Bounding H² instead of H: an Ising–XXZ model on an open chain of three sites

Each site has a spin ½ with Pauli matrices X, Y, Z, and a string is a product of these. Enclose the lowest eigenvalue E₀ of
  (a) H = 2Z₁Z₂ + 2Z₂Z₃ + 3X₁X₂ + 3Y₁Y₂
  (b) H = Z₁Z₂ + Z₂Z₃ + 4X₁X₂ + 4Y₁Y₂
  (c) H = −3Z₁Z₂ − 3Z₂Z₃ + 2X₂X₃ + 2Y₂Y₃
  (d) H = −Z₁Z₂ − Z₂Z₃ + 2X₁X₂ + 2Y₁Y₂

Bounds, including intermediate ones, are rounded outwards (lower ones down, upper ones up). Percentages come from the rounded numbers as printed.

(a) A sum Σ aP of mutually anticommuting strings squares to Σ a², so it is at least −√(Σ a²). Splitting the terms into such groups,
  3Y₁Y₂ + 2Z₂Z₃ ≥ −√(9 + 4) = −√13
  3X₁X₂ + 2Z₁Z₂ ≥ −5 (term by term)
and E₀ ≥ −5 − √13 ≥ −8.6056.

In H², only commuting pairs leave cross terms:
  2(2Z₁Z₂)(2Z₂Z₃) = 8Z₁Z₃
  2(2Z₁Z₂)(3X₁X₂) = −12Y₁Y₂
  2(2Z₁Z₂)(3Y₁Y₂) = −12X₁X₂
  2(3X₁X₂)(3Y₁Y₂) = −18Z₁Z₂
So H² = 26 + 8Z₁Z₃ − 12Y₁Y₂ − 12X₁X₂ − 18Z₁Z₂.

Grouping again,
  −12Y₁Y₂ + 8Z₁Z₃ ≤ √(144 + 64) = 4√13
  −12X₁X₂ − 18Z₁Z₂ ≤ 30 (term by term)
Thus H² ≤ 56 + 4√13 and E₀ ≥ −8.3918.

Squaring once more helps. B = H² − 26 has B² = 676 − 288Z₂Z₃ − 288Z₁Z₂ − 432X₁X₂ − 432Y₁Y₂, where
  −432Y₁Y₂ − 288Z₂Z₃ ≤ √(186624 + 82944) = 144√13
  −432X₁X₂ − 288Z₁Z₂ ≤ 720 (term by term)
so B ≤ 43.763 and E₀ ≥ −8.3525.

For an upper bound, take these blocks side by side (unnormalized, with Z = 1 on ↑):
  3|↑↓⟩ − 4|↓↑⟩ on sites 1 and 2, with ⟨Z₂⟩ = 7/25, ⟨X₁X₂⟩ = ⟨Y₁Y₂⟩ = −24/25, ⟨Z₁Z₂⟩ = −1
  |↓⟩ on site 3, with ⟨Z₃⟩ = −1
A term's mean is the product of its parts' means in the blocks. This gives ⟨H⟩ = 2·(−1) + 2·(7/25)·(−1) + 3·(−24/25) + 3·(−24/25) = −8.32.

Hence −8.3525 ≤ E₀ ≤ −8.32, a gap of 0.39% of the trial energy's depth below the spectrum's mean (at 0). Numerically (uncertified) E₀ ≈ −8.3246, so the lower bound has 86% of the slack.

(b) Grouping the terms,
  4Y₁Y₂ + Z₂Z₃ ≥ −√(16 + 1) = −√17
  4X₁X₂ + Z₁Z₂ ≥ −5 (term by term)
and E₀ ≥ −5 − √17 ≥ −9.1232.

The cross terms are
  2(Z₁Z₂)(Z₂Z₃) = 2Z₁Z₃
  2(Z₁Z₂)(4X₁X₂) = −8Y₁Y₂
  2(Z₁Z₂)(4Y₁Y₂) = −8X₁X₂
  2(4X₁X₂)(4Y₁Y₂) = −32Z₁Z₂
So H² = 34 + 2Z₁Z₃ − 8Y₁Y₂ − 8X₁X₂ − 32Z₁Z₂.

Grouping again,
  −8Y₁Y₂ + 2Z₁Z₃ ≤ √(64 + 4) = 2√17
  −8X₁X₂ − 32Z₁Z₂ ≤ 40 (term by term)
Thus H² ≤ 74 + 2√17 and E₀ ≥ −9.069.

For an upper bound, take these blocks side by side:
  6|↑↓⟩ − 7|↓↑⟩ on sites 1 and 2, with ⟨Z₂⟩ = 13/85, ⟨X₁X₂⟩ = ⟨Y₁Y₂⟩ = −84/85, ⟨Z₁Z₂⟩ = −1
  |↓⟩ on site 3, with ⟨Z₃⟩ = −1
This gives ⟨H⟩ = −1 + (13/85)·(−1) + 4·(−84/85) + 4·(−84/85) = −154/17 ≤ −9.0588.

Hence −9.069 ≤ E₀ ≤ −9.0588, a gap of 0.11% of the trial energy's depth below the spectrum's mean (at 0). Numerically E₀ ≈ −9.0623, so the lower bound has 66% of the slack.

(c) Grouping the terms,
  −3Z₁Z₂ + 2X₂X₃ ≥ −√(9 + 4) = −√13
  −3Z₂Z₃ + 2Y₂Y₃ ≥ −5 (term by term)
and E₀ ≥ −5 − √13 ≥ −8.6056.

The cross terms are
  2(−3Z₁Z₂)(−3Z₂Z₃) = 18Z₁Z₃
  2(−3Z₂Z₃)(2X₂X₃) = 12Y₂Y₃
  2(−3Z₂Z₃)(2Y₂Y₃) = 12X₂X₃
  2(2X₂X₃)(2Y₂Y₃) = −8Z₂Z₃
So H² = 26 + 18Z₁Z₃ + 12Y₂Y₃ + 12X₂X₃ − 8Z₂Z₃. Shifting H cancels Y₂Y₃ and X₂X₃: (H − 3)² = 35 + 18Z₁Z₃ + 18Z₁Z₂ + 10Z₂Z₃.

Grouping again,
  18Z₁Z₂ + 18Z₁Z₃ + 10Z₂Z₃ ≤ 46 (term by term)
Thus (H − 3)² ≤ 81 and E₀ ≥ −6.

For an upper bound, take the state:
  |↑↑↑⟩ on sites 1, 2 and 3, with ⟨Z₁Z₂⟩ = ⟨Z₂Z₃⟩ = 1, ⟨X₂X₃⟩ = ⟨Y₂Y₃⟩ = 0
This gives ⟨H⟩ = −3 − 3 = −6. The bounds meet, so E₀ = −6.

(d) Grouping the terms,
  2Y₁Y₂ − Z₂Z₃ ≥ −√(4 + 1) = −√5
  2X₁X₂ − Z₁Z₂ ≥ −3 (term by term)
and E₀ ≥ −3 − √5 ≥ −5.2361.

The cross terms are
  2(−Z₁Z₂)(−Z₂Z₃) = 2Z₁Z₃
  2(−Z₁Z₂)(2X₁X₂) = 4Y₁Y₂
  2(−Z₁Z₂)(2Y₁Y₂) = 4X₁X₂
  2(2X₁X₂)(2Y₁Y₂) = −8Z₁Z₂
So H² = 10 + 2Z₁Z₃ + 4Y₁Y₂ + 4X₁X₂ − 8Z₁Z₂. Shifting H cancels Z₁Z₂: (H − 4)² = 26 + 2Z₁Z₃ − 12Y₁Y₂ − 12X₁X₂ + 8Z₂Z₃.

Grouping again,
  −12X₁X₂ + 2Z₁Z₃ ≤ √(144 + 4) = 2√37
  −12Y₁Y₂ + 8Z₂Z₃ ≤ √(144 + 64) = 4√13
Thus (H − 4)² ≤ 26 + 4√13 + 2√37 and E₀ ≥ −3.2518.

Squaring once more helps. B = (H − 4)² − 26 has B² = 356 − 256Z₁Z₂, where
  −256Z₁Z₂ ≤ 256
so B ≤ 6√17 and E₀ ≥ −3.1232.

For an upper bound, take these blocks side by side:
  4|↑↓⟩ − 3|↓↑⟩ on sites 1 and 2, with ⟨Z₂⟩ = −7/25, ⟨X₁X₂⟩ = ⟨Y₁Y₂⟩ = −24/25, ⟨Z₁Z₂⟩ = −1
  |↓⟩ on site 3, with ⟨Z₃⟩ = −1
This gives ⟨H⟩ = 1 − (−7/25)·(−1) + 2·(−24/25) + 2·(−24/25) = −3.12.

Hence −3.1232 ≤ E₀ ≤ −3.12, a gap of 0.10% of the trial energy's depth below the spectrum's mean (at 0). Numerically E₀ ≈ −3.12311, so the upper bound has 97% of the slack.